Barta's bound for the XXZ model on a 9-site fragment of the body-centred cubic lattice

For 9 spins 1/2, H = Σ (SᵢˣSⱼˣ + SᵢʸSⱼʸ + 2 SᵢᶻSⱼᶻ) over 14 bonds: 1–2, 1–4, 2–5, 2–6, 3–5, 3–7, 4–5, 4–6, 4–7, 4–8, 5–9, 6–9, 7–9, 8–9. Bound the lowest energy E with total Sᶻ = 1/2, and the step from E to the lowest energy with Sᶻ = 3/2.

Bounds are rounded outwards (lower ones down, upper ones up) unless marked “about”, and the stars' minima are rounded down. Errors and the step's range come from the printed bounds.

Rotating the sublattice {2,3,4,9} by π about z (Marshall) makes every exchange element −1/2, so E ≥ min Hψ/ψ for any ψ > 0 on the 126 configurations with 4 spins down. If a counts antiparallel bonds, ψ = 1 has Hψ/ψ = 7 − 1.5a. As a is at most 14 and averages 14×2×4×5/(9×8) = 70/9, −14 ≤ E ≤ −4.666.

Take ψ = tᵃ with t = 1.4. Exchanging an antiparallel bond's spins adds −½t^(the change in a) to the diagonal energy. The worst configuration at each a:
a | configurations | down spins of the worst | Hψ/ψ
14 | 1 | {2,3,4,9} | −7 − ½(2t⁻³ + 3t⁻⁴ + 5t⁻⁵ + 3t⁻⁶ + t⁻⁷) ≥ −8.467
12 | 2 | {1,5,6,7} | −5 − ½(5t⁻³ + 5t⁻⁴ + 2t⁻⁵) ≥ −6.748
11 | 4 | {2,4,7,9} | −4 − ½(t³ + 2t⁻² + 6t⁻³ + 2t⁻⁴) ≥ −7.236
10 | 7 | {2,4,5,9} | −3 − ½(t⁴ + 2t⁻¹ + 3t⁻² + 3t⁻³ + t⁻⁴) ≥ −7.078
9 | 19 | {4,5,6,7} | −2 − ½(2t³ + 1 + 4t⁻¹ + 2t⁻²) ≥ −7.183
8 | 35 | {2,3,6,9} | −1 − ½(t⁶ + t + 1 + 3t⁻¹ + 2t⁻²) ≥ −7.547
7 | 33 | {2,3,5,9} | −½(t⁷ + 2t + 2 + 2t⁻¹) ≥ −8.385
6 | 21 | {1,4,7,8} | 1 − ½(t⁵ + t⁴ + t³ + t² + 2t) ≥ −7.362
5 | 4 | {1,2,3,5} | 2 − ½(2t⁴ + 3t³) ≥ −5.958
So E ≥ −8.467. Raising t worsens the row a = 7, and lowering it a = 14. Numerically, those values of a hold 1.1% and 81% of the true state's weight.

For comparison, a star of d bonds with Sᶻ = m has its lowest level at −Δ/4 − ½√((d+1)²/4 + (Δ² − 1)m²) if |m| ≤ (d − 1)/2, where Δ = 2 is the zz coupling. Its polarized states, at Δd/4, lie higher. H is the sum of the stars of 2, 3, 4 and 5 bonds around {2,3,4,9}, with the minima −0.5 − ½√(1.5² + 3×0.5²), −0.5 − ½√(2² + 3×1²), −0.5 − ½√(2.5² + 3×1.5²) and −0.5 − ½√(3² + 3×2²), so E ≥ −1.367 − 1.823 − 2.303 − 2.792 = −8.285.

The eigenvector certifies −7.79431 ≤ E ≤ −7.79430. Barta's and Rayleigh's bounds, each optimized, with parameters counted after symmetry and errors relative to that upper end:
  tᵃ (1 parameter): −8.455 (8.5%) and −7.247 (7.0%)
  a factor per bond and site (22 parameters): −7.874 (1.0%) and −7.759 (0.45%)
  + pairs at distance 2 (35 parameters, 0.1 s): −7.838 (0.56%) and −7.776 (0.23%)
  + all pairs (35 parameters, 0.1 s): −7.838 (0.56%) and −7.776 (0.23%)
Rayleigh's best t is about 1.794, and at its unrounded value Barta's bound is about −33.3.

With 3 spins down, such functions give [−5.879, −5.815]. So by them alone the step lies between −5.879 + 7.776 = 1.897 and −5.815 + 7.838 = 2.023. That sector's eigenvector certifies [−5.82890, −5.82889], and the two eigenvectors narrow the difference to [1.9654, 1.96542].